Periodic minorants for the fluxonium potential 0.25φ² + 4 cos φ + 0.4 cos 2φ

A Josephson junction shunted by an inductor, at half a flux quantum, has H = 4n² + V in units of its charging energy, with V = 0.25φ² + 4 cos φ + 0.4 cos 2φ. Here n = −i d/dφ, and φ runs over the whole line. Bound the two lowest levels, E₀ and E₁.

Bounds, including those on π² and E₁ − E₀, are rounded outwards (lower ones down, upper ones up). Gaps come from the printed numbers.

Replacing the cosines by −4.4 leaves an oscillator of frequency 2, so E₀ ≥ −3.40 and E₁ ≥ −1.40. To do better, take a whole number M, put z = cos(φ/M), and keep the first J of the positive terms in φ² = M²[2(1 − z) + (1/3)(1 − z)² + (4/45)(1 − z)³ + …], for |φ| ≤ πM. Neumann cuts at ±πM only lower the levels, so in each parity the lesser of the inner level and the least V outside is a lower bound. With M = 2, V > 5.4 outside, as π² > 9.8, and J = 1 gives V ≥ 3.2z⁴ + 4.8z² − 2z − 1.6 inside. The inner problem's lowest even and odd states ψ have the sign of a factor G, so μₜ = ∫zᵗGψ dφ are moments of a positive measure (Handy and Bessis). Write (H − E)Gh(z) = GR, with primes for d/dz. Then ∫GRψ dφ = 0 is their recursion.
For E₀, with G = 1 and μ₀ = 1:
  R = (z² − 1)h″ + zh′ + (3.2z⁴ + 4.8z² − 2z − 1.6 − E)h
  3.2μₜ₊₄ + 4.8μₜ₊₂ − 2μₜ₊₁ + [0.2(5t² − 8) − E]μₜ − t(t − 1)μₜ₋₂ = 0
  μ₄ = (8 + 5E + 10μ₁ − 24μ₂)/16
  μ₅ = (3μ₁ + 5Eμ₁ + 10μ₂ − 24μ₃)/16
  μ₆ = (−4 − 15E − 30μ₁ + 48μ₂ + 10Eμ₂ + 20μ₃)/32
At E = 0.326,
  h = z⁶ + 3z⁵ + 6z⁴ − 14.7z³ − 34.7z² + 16.4z + 35.87
  h′ = 6z⁵ + 15z⁴ + 24z³ − 44.1z² − 69.4z + 16.4
  h″ = 30z⁴ + 60z³ + 72z² − 88.2z − 69.4
  R = 3.2z¹⁰ + 9.6z⁹ + 24z⁸ − 34.64z⁷ − 54.166z⁶ + 39.142z⁵ + 32.068z⁴ − 15.8678z³ − 4.5918z² + 1.2736z + 0.31438
R is positive for −1 < z < 1, with minimum 0.018 at z ≈ 0.445. As h > 0 too, the local energy E + R/h exceeds E, and E₀ > 0.326 (Barta).
For E₁, with G = sin(φ/4) and μ₀ = 1:
  R = (z² − 1)h″ + (2z + 1)h′ + (3.2z⁴ + 4.8z² − 2z − 1.35 − E)h
  3.2μₜ₊₄ + 4.8μₜ₊₂ − 2μₜ₊₁ + [0.05(20t² + 20t − 27) − E]μₜ + tμₜ₋₁ − t(t − 1)μₜ₋₂ = 0
  μ₄ = (27 + 20E + 40μ₁ − 96μ₂)/64
  μ₅ = (−20 − 13μ₁ + 20Eμ₁ + 40μ₂ − 96μ₃)/64
  μ₆ = (−1 − 60E − 200μ₁ + 102μ₂ + 40Eμ₂ + 80μ₃)/128
At E = 0.4,
  h = −z⁴ − 4000z³ − 4300z² + 8200z + 9300
  h′ = −4z³ − 12000z² − 8600z + 8200
  h″ = −12z² − 24000z − 8600
  R = −3.2z⁸ − 12800z⁷ − 13764.8z⁶ + 7042z⁵ + 17101.75z⁴ + 6956z³ − 2023z² − 1150z + 525
R is positive for −1 < z < 1, with minimum 290 at z ≈ 0.237. Also h > 0, so E₁ > 0.4.

The table has the best bounds found for other M and J too, each with an exactly checked h. Diagonalization guides the choice of M, E and the highest moment, and the times leave out the lower orders run first. The gap is from E₀'s lower bound to its best upper bound, which is given below, relative to E₁ − E₀ ≈ 0.256.

M | J | highest moment in either parity | E₀ ≥ | E₁ ≥ | gap | seconds
2 | 1 | 12 | 0.33 | 0.52 | 1.5 | 0.2
2 | 2 | 12 | 0.59 | 0.81 | 0.53 | 0.2
3 | 1 | 20 | 0.55 | 0.77 | 0.69 | 0.4
3 | 3 | 20 | 0.7198 | 0.9736 | 0.027 | 0.5
4 | 4 | 32 | 0.72641 | 0.98204 | 9.8×10⁻⁴ | 1
5 | 8 | 40 | 0.72666185 | 0.98237036 | 7.0×10⁻⁷ | 3

For M = 3 and J = 3 the potential is 12.8z⁶ − 19.2z⁴ + 15.8z³ + 8.55z² − 18.6z + 5.05. Moments up to z⁸, z¹², z¹⁶ and z²⁰ give E₀ ≥ −1.4, 0.58, 0.713 and 0.7198.

From above, a Gaussian of variance v, and φ times it, have the energies
  1/v + 0.25v + 4 exp(−0.5v) + 0.4 exp(−2v)
  3/v + 0.75v + 4(1 − v) exp(−0.5v) + 0.4(1 − 4v) exp(−2v)

oscillator states of each parity | v | E₀ ≤ | E₁ ≤
1 | 4 | 1.80 | 2.13
4 | 1 | 0.72728 | 0.98257
12 | 1 | 0.72666203 | 0.98237079
45 | 0.8 | 0.72666203 | 0.98237079

So the best bounds put the transition energy E₁ − E₀ in [0.25570833, 0.25570894].